A four-state model of the electron repulsion of HNF⁺, bounded by hand

HNF⁺ lies in the yz plane, with z pointing from N to F and H on the +y side. It has N–H = 1.07 Å, N–F = 1.23 Å and ∠HNF = 106°. Take the Coulomb Hamiltonian Ĥ of 10 electrons (6 more are frozen) in 8 orbitals: 4a′² 5a′² 6a′² 1a″² 7a′² of Hartree–Fock (RHF) in cc-pVDZ, and the 3 virtual combinations closest to the STO-3G space. A is the electron repulsion, Σ1/r_ij over pairs of the 10 active electrons (in Eh).

Keep only the RHF determinant Φ and the normalized parts 6a′ 1a″ → 2a″ 9a′ of ĤΦ, 1a″ → 2a″ of AΦ and 7a′² → 2a″² of ĤΦ. In that order, rounding defines a finite model. With rows separated by semicolons, the energy above Φ's, in 0.01 Eh, is
H = [0, 17, 0, 4; 17, 146, −22, 0; 0, −22, 54, 1; 4, 0, 1, 26],
and A = 24.3176 + 0.01B, with
B = [0, 17, 55, 4; 17, 28, 30, 0; 55, 30, −35, 1; 4, 0, 1, 34].
Enclose ⟨B⟩ in the lowest eigenvector ψ of H, whose eigenvalue is E₀. Bounds are rounded outwards.

The bounds on s² and 2sΔ, and the second proof's energy U, are rounded up before they are used. Widths and the percentage come from the printed numbers.

Without its first row and column, H has Gershgorin discs that start at 146 − 22 = 124, 54 − 22 − 1 = 31 and 26 − 1 = 25. By interlacing, its second eigenvalue is at least β = 25. The discs of B give −121 ≤ B ≤ 76. A trial vector with mean energy U and variance σ² is within an angle of ψ whose sine s obeys s² ≤ σ²/(σ² + (β − U)²). If B has mean b and variance Δ² in it, splitting ψ along and across it gives b − 2sΔ − s²(b + 121) ≤ ⟨B⟩ ≤ b + 2sΔ + s²(76 − b).

Φ itself has U = b = 0, σ² = 17² + 4² = 305 and Δ² = 17² + 55² + 4² = 3330. So s² ≤ 305/(305 + 25²) ≈ 0.328, 2sΔ ≤ 66.1, and ⟨B⟩ lies in [−106, 92].

First-order perturbation theory gives (1, −17/146, 0/54, −4/26), and 20 times that rounds to v = (20, −2, 0, −3). Then v·v = 413, Hv = (−46, 48, 41, 2) and Bv = (−46, 284, 1037, −22), so U = −1022/413 ≈ −2.47458, σ² = 6105/413 − U² ≈ 8.6586, b = −1422/413 ≈ −3.443 and Δ² = 1158625/413 − b² ≈ 2794. So s² ≤ 8.6586/(8.6586 + 27.475²) ≈ 0.0114, 2sΔ ≤ 11.3, and ⟨B⟩ lies in [−17, 9].

Correcting each entry but the first by its residual over H_ii − U gives (20, −2 − 43.1/148.5, −41/56.5, −3 + 5.4/28.5), and 5 times that rounds to v = (100, −11, −4, −14). Then v·v = 10333, Hv = (−243, 182, 12, 32) and Bv = (−463, 1272, 5296, −80), so U = −26798/10333 ≈ −2.59344, σ² = 93341/10333 − U² ≈ 2.3074, b = −80356/10333 ≈ −7.777 and Δ² = 29886369/10333 − b² ≈ 2832. So s² ≤ 2.3074/(2.3074 + 27.593²) ≈ 0.00303, 2sΔ ≤ 5.86, and ⟨B⟩ lies in [−14, −1].

A second proof needs no gap. If H + λB − L is positive, its mean in ψ gives λ⟨B⟩ ≥ L − E₀ ≥ L − U, with U = −2.593 from the last v. Each L is just under the lowest eigenvalue of H + λB, found numerically, at the best of 12 round λ of each sign. For λ = 0.02 and L = −2.802 that matrix is [2.802, 17.34, 1.1, 4.08; 17.34, 149.362, −21.4, 0; 1.1, −21.4, 56.102, 1.02; 4.08, 0, 1.02, 29.482]. Eliminating from the last row up, exactly but shown rounded, leaves [2.2374, 17.34, 0.9588; 17.34, 149.362, −21.4; 0.9588, −21.4, 56.0667], then [2.221, 17.706; 17.706, 141.1939], and finally 2.221 − 17.706²/141.1939 ≈ 0.0006. All pivots are positive, so ⟨B⟩ ≥ (−2.802 + 2.593)/0.02 = −10.45.

For λ = −0.02 and L = −2.462 that matrix is [2.462, 16.66, −1.1, 3.92; 16.66, 147.902, −22.6, 0; −1.1, −22.6, 57.162, 0.98; 3.92, 0, 0.98, 27.782]. Eliminating from the last row up, exactly but shown rounded, leaves [1.9089, 16.66, −1.2383; 16.66, 147.902, −22.6; −1.2383, −22.6, 57.1274], then [1.8821, 16.1701; 16.1701, 138.9613], and finally 1.8821 − 16.1701²/138.9613 ≈ 0.0004. All pivots are positive, so ⟨B⟩ ≤ (−2.462 + 2.593)/(−0.02) = −6.55.

The second proof's interval is 3.3 times narrower than the first proof's best. Together they put ⟨B⟩ in [−10.45, −6.55], and this model's ⟨A⟩ in [24.2131, 24.2521] Eh. Diagonalization (uncertified) gives E₀ = −2.610, a second eigenvalue of 26.5 against β = 25, and ⟨B⟩ = −8.494, of whose size the width is 46%. With all ¹A′ states of these orbitals, ⟨A⟩ would be 24.017; the bounds cover neither the truncation nor the rounding.